Bosons with three-body repulsion on the chain with third neighbours at fixed chemical potential: moment bootstrap

Each site of the infinite chain with third neighbours (short bonds join i to i + 1, and long bonds i to i + 3) holds any number of bosons, n = b†b. A site has 2 short bonds and 2 long bonds.
H = −Σ_short (b_i†b_j + h.c.) − ¼ Σ_long (b_i†b_j + h.c.) + 6 Σ n_i(n_i − 1) + 2 Σ n_i(n_i − 1)(n_i − 2) − 17 Σ n_i.
Bound e, the lowest energy per site over all particle numbers.

Bounds and proved ranges are rounded outwards (lower ends down, upper ends up). Gaps come from the rounded bounds.

For a first lower bound, dropping (b_i − b_j)†(b_i − b_j) ≥ 0 from every bond leaves 6n(n − 1) + 2n(n − 1)(n − 2) − (39/2)n on each site. For n = 0, 1, 2, … this convex function starts 0, −39/2, −27, −21/2, 42, so e ≥ −27.

Trial states give the upper bounds −22.201 from a mean-field product with ⟨n⟩ = 1.89 and |⟨b⟩| = 0.71; −22.433 from a product of clusters of 4 sites; −22.434, −22.556, −22.567 and −22.567 from matrix-product states of bond dimension 2, 4, 8 and 12.

The bootstrap works with the moments of a large periodic lattice's ground state, which stays a ground state when averaged over the space group, complex conjugation and the global phase. Let 1 be a neighbour of site 0 across a short bond and 2 be a neighbour across a long bond, and average over the choices. Then
e = −17⟨n⟩ + 6⟨b†²b²⟩ + 2⟨b†³b³⟩ − 2⟨b₀†b₁⟩ − ½⟨b₀†b₂⟩.
Minimizing this under constraints that the ground state obeys gives a lower bound. For any operators O, the matrix ⟨O†O′⟩ is positive (positivity), and ⟨[H, O]⟩ = 0 (stationarity). As no O can lower the energy, the matrix G(O, O′) = ½⟨O†[H, O′] + O′†[H, O]⟩ is positive too (stability). For example,
G(b, b) = 17⟨n⟩ − 12⟨b†²b²⟩ − 6⟨b†³b³⟩ + 2⟨b₀†b₁⟩ + ½⟨b₀†b₂⟩
G(b†, b†) = −17 + 7⟨n⟩ + 30⟨b†²b²⟩ + 6⟨b†³b³⟩ − 2⟨b₀†b₁⟩ − ½⟨b₀†b₂⟩
G(n, n) = 2⟨b₀†b₁⟩ + ½⟨b₀†b₂⟩
G(b², b²) = 22⟨b†²b²⟩ − 36⟨b†³b³⟩ − 12⟨b†⁴b⁴⟩ + 4⟨b₀†²b₀b₁⟩ + ⟨b₀†²b₀b₂⟩
G(b†b², b†b²) = 5⟨b†²b²⟩ − 43⟨b†³b³⟩ − 42⟨b†⁴b⁴⟩ − 6⟨b†⁵b⁵⟩ + 4⟨b₀†²b₀b₁⟩ + ⟨b₀†²b₀b₂⟩ + 2⟨b₀†³b₀²b₁⟩ + ½⟨b₀†³b₀²b₂⟩
G(b†², b†²) = −44 + 128⟨n⟩ + 338⟨b†²b²⟩ + 132⟨b†³b³⟩ + 12⟨b†⁴b⁴⟩ − 8⟨b₀†b₁⟩ − 2⟨b₀†b₂⟩ − 4⟨b₀†²b₀b₁⟩ − ⟨b₀†²b₀b₂⟩
G(b, b†b²) = 5⟨b†²b²⟩ − 24⟨b†³b³⟩ − 6⟨b†⁴b⁴⟩ + 2⟨b₀†²b₀b₁⟩ + ½⟨b₀†²b₀b₂⟩

The first rung is positivity for the operators 1, b₀², b₀³, and b, b† and n on site 0 and its 4 neighbours. Later rungs add stationarity and stability, which grow with the moments in use, and these groups of operators with their adjoints (not counting any that the first rung has):
hops (8 operators): b_i†b_j, n_j on bonds at site 0
far (48 operators): b within five steps
two-step (24 operators): b_i†b_k for two-step paths that contain site 0
cubics (42 operators): b_i, n_i b_i, n_i b_j, b_i†b_j² on the hops' bonds
pairs (17 operators): b_i², b_i b_j there
quartics (25 operators): b_i†²b_i², b_i†²b_i b_j, n_i n_j there
integers: ⟨O†(n₀ − m)(n₀ − m − 1)O′⟩ is positive, for m = 0…3 and O of degree 2 or less
Each dual certificate is checked in interval arithmetic. Its residual is controlled by a priori bounds ⟨b†ᵏbᵏ⟩ ≤ 2.7, 4.3, 5.1, 3.9, … for k = 1, 2, …, which follow from G(bᵏ, bᵏ) ≥ 0.

Each row keeps the earlier constraints. Where there was a choice, the first column shows the gap that each candidate would leave, and the best was taken. Gaps to −22.567 are relative to the size of the best trial state's hopping energy, which is 1.38.
gap if added | added | moments | largest matrix | e ≥ | gap | seconds (other candidates excluded)
– | first rung | 13 | 6 | −27.094 | 328% | 0.03
– | stationarity and stability | 26 | 6 | −27.094 | 328% | 0.03
hops 130%, far 328%, two-step 218%, cubics 69%, pairs 328%, quartics 281%, integers 320% | cubics | 126 | 26 | −23.513 | 69% | 0.07
hops 52%, far 64%, two-step 58%, pairs 68%, quartics 58%, integers 58% | hops | 204 | 26 | −23.288 | 52% | 0.1
far 48%, two-step 50%, pairs 52%, quartics 52%, integers 37% | integers | 219 | 26 | −23.083 | 37% | 0.4
far 34%, two-step 36%, pairs 35%, quartics 33% | quartics | 366 | 39 | −23.023 | 33% | 0.4
far 29%, two-step 28%, pairs 32% | two-step | 839 | 63 | −22.959 | 28% | 2
far 26%, pairs 28% | far | 974 | 63 | −22.920 | 26% | 2
– | pairs | 984 | 63 | −22.912 | 25% | 2
The last rung has 53 stationarity equations. Its gap is 44% without integers, 32% without hops, 31% without stability, 29% without cubics, 29% without quartics, 29% without two-step, 28% without far, 26% without pairs and still 25% without stationarity.

Some optimal moments of the first and last rungs follow. They are uncertified, and quantities at an optimum use their unrounded values. Extremizing a moment on the last rung, with the energy held below the best trial state's, proves a range for it. A dash marks a first-rung moment that isn't in e.
moment | first rung | last rung | proved range
⟨n⟩ | 2.12 | 1.90 | 1.71 to 2.03
⟨b†²b²⟩ | 2.39 | 1.85 | 1.45 to 2.18
⟨b₀†b₁⟩ | 2.12 | 0.84 | 0.37 to 1.15
⟨b₀†b₂⟩ | 2.12 | 0.63 | −0.14 to 1.07
⟨n₀n₁⟩ | – | 3.58 | 2.86 to 4.06
⟨b†³b³⟩ | 0.00 | 0.17 | 0.03 to 0.48
The bounds leave open whether the density is exactly 2. In all, −22.912 ≤ e ≤ −22.567. Fitted to the last rung's moments, the operator A ≈ b₀ − 1.01n₀b₀ + 0.68 Σ_short b_j − 0.2 Σ_long b_j − 0.073n₀ Σ_short b_j + 0.094n₀ Σ_long b_j − 0.49 Σ_short n_j b_j + 0.17 Σ_long n_j b_j has ⟨A†A⟩ = 0.087 before rounding, against 1.9 for its first term alone, so its square is a nearly tight constraint.

With stationarity, stability, cubics, hops and integers added, at other chemical potentials:
coefficient of Σ n | e ≥ | trial state's e | ⟨n⟩
−11 | −12.88 | −12.35 | 1.17 to 1.76
−14 | −17.67 | −17.08 | 1.40 to 1.97
−20 | −28.86 | −28.56 | 1.83 to 2.06
−23 | −34.83 | −34.56 | 1.92 to 2.12